Handy–Bessis bounds for the potential −4/r + 2r − 0.5r³ + r⁴ (three dimensions, ℓ = 1)

A particle in three dimensions has H = p² + V(r), with V = −4/r + 2r − 0.5r³ + r⁴ and ħ = 2m = 1. Its angular momentum is ℓ = 1. Bound the lowest level of this sector, E₀.

Bounds, including derived ones, are rounded outwards (lower ones down, upper ones up). Widths come from the printed numbers.

The reduced radial function u obeys −u″ + Uu = Eu, with U = 2r⁻² − 4r⁻¹ + 2r − 0.5r³ + r⁴, and vanishes at the origin like r². The lowest state has no node, so μₜ = ∫rᵗ Gu dr, with G = r², are the moments of a positive measure. For a test function Gh, (H − E)Gh = GR with
  R = −h″ − 4r⁻¹h′ + (r⁴ − 0.5r³ + 2r − 4r⁻¹ − E)h.
At E = E₀, ∫GRu dr = 0. Taking h = rᵗ gives
  μₜ₊₄ − 0.5μₜ₊₃ + 2μₜ₊₁ − Eμₜ − 4μₜ₋₁ − t(t + 3)μₜ₋₂ = 0
With μ₀ = 1, in terms of E, μ₁, μ₋₁, μ₂ and μ₃,
  μ₄ = E − 2μ₁ + 4μ₋₁ + 0.5μ₃
  μ₅ = 4 + 0.5E − μ₁ + Eμ₁ + 6μ₋₁ − 2μ₂ + 0.25μ₃
  μ₆ = 12 + 0.25E + 3.5μ₁ + 0.5Eμ₁ + 3μ₋₁ − μ₂ + Eμ₂ − 1.875μ₃
  μ₇ = (96 − 30E + 380μ₁ + 4Eμ₁ − 104μ₋₁ + 56μ₂ + 8Eμ₂ − 31μ₃ + 16Eμ₃)/16

Their Hankel matrix must be positive, also when weighted by r⁻¹. For instance,
  μ₂μ₄ − μ₃² = Eμ₂ − 2μ₁μ₂ + 0.5μ₂μ₃ + 4μ₂μ₋₁ − μ₃² ≥ 0
  μ₃μ₅ − μ₄² = −E² + 4Eμ₁ + 4μ₃ − 0.5Eμ₃ − 8Eμ₋₁ − 4μ₁² + μ₁μ₃ + Eμ₁μ₃ + 16μ₁μ₋₁ − 2μ₂μ₃ + 2μ₃μ₋₁ − 16μ₋₁² ≥ 0
Where that fails, some h has R > 0, which the integral above forbids at E₀. At E = 1.9,
  h = r² − 3.6r + 3.55
  h′ = 2r − 3.6
  h″ = 2
  R = r⁶ − 4.1r⁵ + 5.35r⁴ + 0.225r³ − 9.1r² + 9.94r − 2.345 + 0.2r⁻¹
R is positive for r > 0, with minimum 0.084 at r ≈ 1.70. As h > 0 too, the local energy E + R/h exceeds E, and E₀ > 1.9 (Barta).
At E = 5.4,
  h = r⁴ − 4r³ − r² + 21r − 21.8
  h′ = 4r³ − 12r² − 2r + 21
  h″ = 12r² − 24r − 2
  R = r⁸ − 4.5r⁷ + r⁶ + 23.5r⁵ − 45.7r⁴ + 26.5r³ + 35.4r² − 81r + 43.72 + 3.2r⁻¹
R is positive for r > 0, with minimum 0.35 at r ≈ 1.35. Here h changes sign at r ≈ 1.84. Kept only where h < 0, so that hR < 0, the test function is a trial state of energy below E, so E₀ < 5.4.
The table has the best bounds found as more moments are used, each with an exactly checked h. Diagonalization guides the search for E. The interval's width is relative to the first excitation energy in this sector, E₁ − E₀ ≈ 8.59.

moments up to | matrix size | E₀ | width | seconds
r⁴ | 3 | none | — | 0.01
r⁶ | 4 | ≥ 2.0 | — | 0.02
r⁸ | 5 | [3.74, 5.1] | 0.16 | 0.03
r¹⁰ | 6 | [4.100, 4.21] | 0.013 | 0.03
r¹² | 7 | [4.128, 4.156] | 0.0033 | 0.04
r¹⁴ | 8 | [4.1410, 4.1467] | 6.6×10⁻⁴ | 0.05
r¹⁶ | 9 | [4.14334, 4.14426] | 1.1×10⁻⁴ | 0.06
r²⁰ | 11 | [4.143777, 4.143805] | 3.3×10⁻⁶ | 0.1
r²⁴ | 13 | [4.14378970, 4.14379053] | 9.7×10⁻⁸ | 0.1

With moments up to r¹⁰: without the matrix weighted by r⁻¹, only E₀ ≥ 3.6 is found. Any positive factor may multiply both the measure and the test function, which changes the recursion. With moments up to r¹⁰, and factors scaled to the diagonalized state's size:

factor | E₀ | width
exp(−r) | [4.100, 4.22] | 0.014
exp(−3r) | [4.099, 4.28] | 0.021
exp(−6r) | [3.94, 4.43] | 0.057
exp(−0.5r²) | [4.123, 4.150] | 0.0031
exp(−r²) | [4.1431, 4.158] | 0.0017
exp(−3r²) | [−168.7, 5.4] | 20

With the factor exp(−r²),
  R = −h″ + (4r − 4r⁻¹)h′ + (r⁴ − 0.5r³ − 4r² + 2r + 10 − 4r⁻¹ − E)h
  μₜ₊₄ − 0.5μₜ₊₃ − 4μₜ₊₂ + 2μₜ₊₁ + [2(2t + 5) − E]μₜ − 4μₜ₋₁ − t(t + 3)μₜ₋₂ = 0
At E = 4.07,
  h = r⁴ − 7r³ + 17r² − 19.6r + 19
  h′ = 4r³ − 21r² + 34r − 19.6
  h″ = 12r² − 42r + 34
  R = r⁸ − 7.5r⁷ + 16.5r⁶ + 1.9r⁵ − 31.27r⁴ − 26.61r³ + 121.61r² − 98.628r + 21.07 + 2.4r⁻¹
R is positive for r > 0, with minimum 0.045 at r ≈ 1.44. Also h > 0, so E₀ > 4.07.
At E = 4.19,
  h = r⁴ + 1000r³ − 3600r² + 5130r − 6260
  h′ = 4r³ + 3000r² − 7200r + 5130
  h″ = 12r² + 6000r − 7200
  R = r⁸ + 999.5r⁷ − 4104r⁶ + 2932r⁵ + 7596.81r⁴ − 6784r³ − 18444r² + 34205.3r − 20890.6 + 4520r⁻¹
R is positive for r > 0, with minimum 19 at r ≈ 1.16. Here h changes sign at r ≈ 2.54, so E₀ < 4.19.

moments up to | E₀ with this factor | width | seconds
r⁴ | none | — | 0.01
r⁶ | [2.4, 4.9] | 0.29 | 0.02
r⁸ | [4.09, 4.174] | 0.0098 | 0.03
r¹⁰ | [4.1431, 4.158] | 0.0017 | 0.04
r¹² | [4.1431, 4.1444] | 1.5×10⁻⁴ | 0.04
r¹⁴ | [4.14368, 4.143832] | 1.8×10⁻⁵ | 0.05
r¹⁶ | [4.1437876, 4.143808] | 2.4×10⁻⁶ | 0.07
r²⁰ | [4.14378994, 4.14379022] | 3.3×10⁻⁸ | 0.1

E₀ is concave in the coefficient of r in V, with slope ⟨r⟩. The same method gives E₀ ≥ 3.543634 at 1.4 and E₀ ≥ 4.7347518 at 2.6. The chords to E₀ ≤ 4.14379022 at 2 put ⟨r⟩ in [0.984, 1.001], and diagonalization gives 0.993.

Perturbation theory about the Coulomb potential −12/r, whose lowest state is r² exp(−3r), multiplies that state by 1 + h₁ + h₂ + …, with
  h₁ = (12960r − 1605r² − 350r³ − 225r⁴ − 216r⁵)/6480
  h₂ = (9644363400r² − 2663290000r³ − 360393075r⁴ − 215074440r⁵ − 204924510r⁶ + 86360580r⁷ + 23941575r⁸ + 8845200r⁹ + 2939328r¹⁰)/5290790400
Its partial sums, of the terms as rounded, compare with the best bounds on E₀ as follows.

order | energy term | sum | (sum − nearer bound)/(E₁ − E₀)
0 and 1 | 1183/216 ≈ 5.477 | 5.477 | 0.16
2 | ≈ −2.229 | 3.248 | −0.10
3 | ≈ 4.623 | 7.871 | 0.43
4 | ≈ −85.053 | −77.182 | −9.5
5 | ≈ 3449.787 | 3372.605 | 390

Let E* be the lowest level for ℓ = 2. With test functions r³ exp(−r²) h,
  R = −h″ + (4r − 6r⁻¹)h′ + (r⁴ − 0.5r³ − 4r² + 2r + 14 − 4r⁻¹ − E)h
  μₜ₊₄ − 0.5μₜ₊₃ − 4μₜ₊₂ + 2μₜ₊₁ + [2(2t + 7) − E]μₜ − 4μₜ₋₁ − t(t + 5)μₜ₋₂ = 0
  μ₄ = −14 + E − 2μ₁ + 4μ₋₁ + 4μ₂ + 0.5μ₃
  μ₅ = −3 + 0.5E − 19μ₁ + Eμ₁ + 8μ₋₁ + 4.25μ₃
  μ₆ = −43.5 + 4.25E − 13.5μ₁ + 0.5Eμ₁ + 20μ₋₁ − 6μ₂ + Eμ₂ + 2.125μ₃
At E = 8.6,
  h = r⁴ − 7r³ + 16r² − 16.7r + 17
  h′ = 4r³ − 21r² + 32r − 16.7
  h″ = 12r² − 42r + 32
  R = r⁸ − 7.5r⁷ + 15.5r⁶ + 5.3r⁵ − 31.25r⁴ − 35.5r³ + 105r² − 18.98r − 65.4 + 32.2r⁻¹
R is positive for r > 0, with minimum 0.11 at r ≈ 1.53. Also h > 0, so E* > 8.6.
At E = 9.3,
  h = r² − r − 5.3
  h′ = 2r − 1
  h″ = 2
  R = r⁶ − 1.5r⁵ − 8.8r⁴ + 8.65r³ + 31.9r² − 23.3r − 34.91 + 27.2r⁻¹
R is positive for r > 0, with minimum 0.19 at r ≈ 0.964. Here h changes sign at r ≈ 2.86, so E* < 9.3.
Moments up to r²⁰ put E* in [8.69691285, 8.69691333], and E* − E₀ in [4.55312263, 4.55312339].